Diffusion coefficient of an exclusion process with neighbour-dependent hopping

Each site of an infinite chain is empty (0) or holds a particle (1). Strings of adjacent sites change at these rates:
0100 ⇌ 0010: 1 both ways
0101 ⇌ 0011: 1 both ways
1100 ⇌ 1010: 10 both ways
1101 ⇌ 1011: 1 both ways
In equilibrium the sites are independent, and 0, 1 have probabilities 3/4, 1/4. Particles are conserved, so there is no gap: if nothing else is conserved, hydrodynamics predicts that a wave of small wave number k relaxes at the rate Dk². Bound the Green–Kubo coefficient D.

Bounds are rounded outwards (lower ones down, upper ones up). Percentages come from the printed bounds, and the one after “at least” is rounded down.

The density is 1/4, and the particle number's variance per site is χ = 3/16. By the Varadhan–Spohn formula, Dχ is the infimum of ΣPc(d + δG)². The sum is over the forward moves, of probability P, rate c and particle displacement d, and δG is the change in any weighted count G of local patterns. G = 0 gives Dχ ≤ (27/256) + (9/256) + (9/256)(10) + (3/256) = 129/256, so D ≤ 43/16.

Upper bounds. Let N count a pattern, with * for any site. Scaling one count optimally removes b²/A, where b = ΣPc·d·δG and A = ΣPc·δG². For G = N(11), the flux Pc splits by (d, δG) as (1, −1): 45/128, (1, 0): 15/128, (1, 1): 9/256. The best distinct gains from a pattern of up to 4 sites that contains no 0, alone or less its mirror image:
G | b | A | D ≤
N(11) | −81/256 | 99/256 | 1.307
N(1*1) | 81/256 | 1179/2048 | 1.761
N(111) | −81/1024 | 207/2048 | 2.358
N(1*11) | −243/4096 | 981/8192 | 2.531
N(11*1) | 243/4096 | 369/4096 | 2.480
N(1*11) − N(11*1) | −243/2048 | 0.2068 | 2.325

Lower bounds. Take other reversible rates a, of either sign, on the same moves, such that forward minus backward rates in a window equal h(window less its last site) − h(window less its first). Then ΣPa·δG = 0 for every G, and Cauchy–Schwarz gives Dχ ≥ (ΣPad)²/Σ(Pa²/c).
With each rule padded to 4 sites, take a = 3 for 0100→0010, 4 for 0101→0011, 4 for 1100→1010, 5 for 1101→1011. Then h = 3[*1*] + [*11] − [1*1] + [11*], where brackets test a pattern. So Dχ ≥ (21/32)²/(1191/640), and D ≥ 490/397.
With each rule padded to 6 sites, take a = 2 for 001000→000100, 2 for 001001→000101, 2 for 101000→100100, 2 for 101001→100101, 3 for 001010→000110, 2 for 001011→000111, 3 for 101010→100110, 2 for 101011→100111, 3 for 011000→010100, 3 for 011001→010101, 2 for 111000→110100, 2 for 111001→110101, 3 for 011010→010110, 2 for 011011→010111, 2 for 111010→110110, 1 for 111011→110111. Then h = 2[**1**] + [**11*] − [**111] − [*1*1*] + [*1*11] + [*11**] − [*111*] + [11*1*] − [111**]. So Dχ ≥ (111/256)²/(1023/1280), and D ≥ 1.254.

Optimizing over all patterns, or all such rates, within a window:
sites | independent choices of a | D ≥ | D ≤ | seconds
2 | – | – | 1.307 | 0.01
3 | – | – | 1.307 | <0.01
4 | 2 | 1.2347 | 1.2824 | <0.01
5 | – | – | 1.2819 | 0.01
6 | 4 | 1.260 | 1.2808 | 0.06
7 | – | – | 1.28046 | 0.2
8 | 10 | 1.2783 | 1.28023 | 1
10 | 32 | 1.27954 | – | 2

So 1.27954 ≤ D ≤ 1.28023, a width of 0.054% of the upper bound. The uncorrelated estimate G = 0 is too high by at least 109%. With the same rates at other densities (a on 8 sites, G on 7):
density | bound from G = 0 | D ≥ | D ≤
1/28 | 1.310 | 1.055 | 1.056
1/10 | 1.810 | 1.140 | 1.142
1/2 | 3.250 | 1.357 | 1.363
3/4 | 2.688 | 1.278 | 1.281